10 to 30 fermions held together by a power-law potential

N identical fermions move in the three-dimensional continuum at zero total momentum, with H = Σpᵢ²/2m + Σv(rᵢⱼ) over all pairs and v(r) = r^(5/2). Units are ħ = m = 1. They have four spin states. Bound the bottom E of the spectrum when these hold 3 + 3 + 3 + 1, 4 + 3 + 2 + 2, 8 + 8 + 8 + 6 or 20 + 7 + 2 + 1 particles.

Bounds are rounded outwards (lower ones down, upper ones up), with each boson energy in the summary rounded up. Gaps come from the printed numbers.

Pairs. At zero total momentum H is the sum over pairs of ap² + v with a = 2/N (Hall–Post), so an even pair is above that operator's lowest even level, and an odd pair above its lowest odd one. Even pairs outnumber odd ones by at most Σ(column − row) over the Young diagram whose columns are the spin populations.
Stars. H is also half the sum, over each choice of a central particle, of the others moving independently around it in ap² + v with a = 1/(N − 1) (Lévy-Leblond). They must fill its levels by Pauli's rule. Let Fₙ be the sum of the lowest n states; labels such as 1p count the levels within a partial wave. A spin state with n particles then contributes [(N − n)Fₙ + nFₙ₋₁]/2.
Upper bounds come from determinants of oscillator orbitals, the lowest being exp(−r²/2s), filled in the order x, y, z, xx, xy, xz, yy, …. With Q quanta, their internal kinetic energy is (Q + (3/2)(N − 1))/2s, and their potential energy is a sum of Talmi integrals Iₖ, the means of v in the densities r²ᵏ exp(−r²/2s). As v is convex in r², any tangent α + λr² lies below it, and that solvable problem bounds E from the same side (envelope theory).

N = 3 + 3 + 3 + 1. At a = 1/5 the even and odd levels are at least 1.325 and 2.306. The diagram gives 3, so at least 21 of the 45 pairs are odd, and E ≥ 24 × 1.325 + 21 × 2.306 ≥ 80.2. At a = 1/9 the lowest states are at or above 0.956 (1s) and 1.663 (1p ×3), so E ≥ 10.5 F₃ + 4.5 F₂ + 4.5 F₁ = 10.5 × 4.282 + 4.5 × 2.619 + 4.5 × 0.956 ≥ 61.0. The determinant has Q = 6 and ⟨H⟩ = 9.75/s + 21I₀ + 18I₁ + 6I₂. At s = 0.196, I₀, I₁, … ≈ 0.56292, 1.0320, 1.5480, so ⟨H⟩ ≈ 49.74 + 39.69 and E ≤ 89.5. The tangent at r = 0.939 has α ≈ −0.2136 and λ ≈ 1.211, so E ≥ 45α + 19.5√(20λ) ≥ 86.3.

N = 4 + 3 + 2 + 2. At a = 2/11 the even and odd levels are at least 1.257 and 2.187. The diagram gives 2, so on average at least 26.5 of the 55 pairs are odd, and E ≥ 28.5 × 1.257 + 26.5 × 2.187 ≥ 93.7. At a = 1/10 the lowest states are at or above 0.902 (1s) and 1.569 (1p ×3), so E ≥ 3.5 F₄ + 6 F₃ + 10.5 F₂ + 2 F₁ = 3.5 × 5.609 + 6 × 4.040 + 10.5 × 2.471 + 2 × 0.902 ≥ 71.6. The determinant has Q = 7 and ⟨H⟩ = 11/s + (97/4)I₀ + 23I₁ + (31/4)I₂. At s = 0.188, I₀, I₁, … ≈ 0.5343, 0.9796, 1.469, so ⟨H⟩ ≈ 58.5 + 46.9 and E ≤ 105.4. The tangent at r = 0.925 has α ≈ −0.2057 and λ ≈ 1.202, so E ≥ 55α + 22√(22λ) ≥ 101.8.

N = 8 + 8 + 8 + 6. At a = 1/15 the even and odd levels are at least 0.720 and 1.252. The diagram gives −57, so at least 246 of the 435 pairs are odd, and E ≥ 189 × 0.720 + 246 × 1.252 ≥ 444.0. At a = 1/29 the lowest states are at or above 0.499 (1s), 0.868 (1p ×3) and 1.253 (1d ×5), so E ≥ 33 F₈ + 12 F₇ + 12 F₆ + 3 F₅ = 33 × 8.115 + 12 × 6.862 + 12 × 5.609 + 3 × 4.356 ≥ 430.5. The determinant has Q = 40 and ⟨H⟩ = 41.75/s + (3711/32)I₀ + (2887/16)I₁ + (269/8)I₂ + (1081/16)I₃ + (1197/32)I₄. At s = 0.117, I₀, I₁, … ≈ 0.2954, 0.5415, 0.8123, 1.102, 1.409, so ⟨H⟩ ≈ 356.84 + 286.44 and E ≤ 643.3. The tangent at r = 0.833 has α ≈ −0.15833 and λ ≈ 1.1409, so E ≥ 435α + 83.5√(60λ) ≥ 621.9.

N = 20 + 7 + 2 + 1. At a = 1/15 the even and odd levels are at least 0.720 and 1.252. The diagram gives −198, so on average at least 316.5 of the 435 pairs are odd, and E ≥ 118.5 × 0.720 + 316.5 × 1.252 ≥ 481.5. At a = 1/29 the lowest states are at or above 0.499 (1s), 0.868 (1p ×3), 1.253 (1d ×5), 1.280 (2s), 1.651 (1f ×7) and 1.684 (2p ×3), so E ≥ 5 F₂₀ + 10 F₁₉ + 11.5 F₇ + 3.5 F₆ + 14 F₂ + 15.5 F₁ = 5 × 27.257 + 10 × 25.573 + 11.5 × 6.862 + 3.5 × 5.609 + 14 × 1.367 + 15.5 × 0.499 ≥ 517.4. The determinant has Q = 55 and ⟨H⟩ = 49.25/s + (8467/128)I₀ + (31097/128)I₁ − (9497/64)I₂ + (21713/64)I₃ − (23793/128)I₄ + (15477/128)I₅. At s = 0.115, I₀, I₁, … ≈ 0.2891, 0.5300, 0.7949, 1.079, 1.379, 1.692, so ⟨H⟩ ≈ 428.26 + 344.25 and E ≤ 772.6. The tangent at r = 0.898 has α ≈ −0.19104 and λ ≈ 1.1845, so E ≥ 435α + 98.5√(60λ) ≥ 747.2.

Summary. The first bound puts every pair in the even level. The gap is between the best lower bound and the upper one, relative to the trial state's kinetic energy.
N | no Pauli rule | parity | stars | envelope | upper bound | gap
3 + 3 + 3 + 1 | 59.6 | 80.2 | 61.0 | 86.3 | 89.5 | 6.4% (envelope)
4 + 3 + 2 + 2 | 69.1 | 93.7 | 71.6 | 101.8 | 105.4 | 6.2% (envelope)
8 + 8 + 8 + 6 | 313.2 | 444.0 | 430.5 | 621.9 | 643.3 | 6.0% (envelope)
20 + 7 + 2 + 1 | 313.2 | 481.5 | 517.4 | 747.2 | 772.6 | 5.9% (envelope)
Subtracting the energy of a Gaussian state of as many bosons proves that antisymmetry costs at least 86.3 − 59.8 = 26.5 for N = 10, 101.8 − 69.3 = 32.5 for N = 11, 621.9 − 313.6 = 308.3 for N = 8 + 8 + 8 + 6 and 747.2 − 313.6 = 433.6 for N = 20 + 7 + 2 + 1.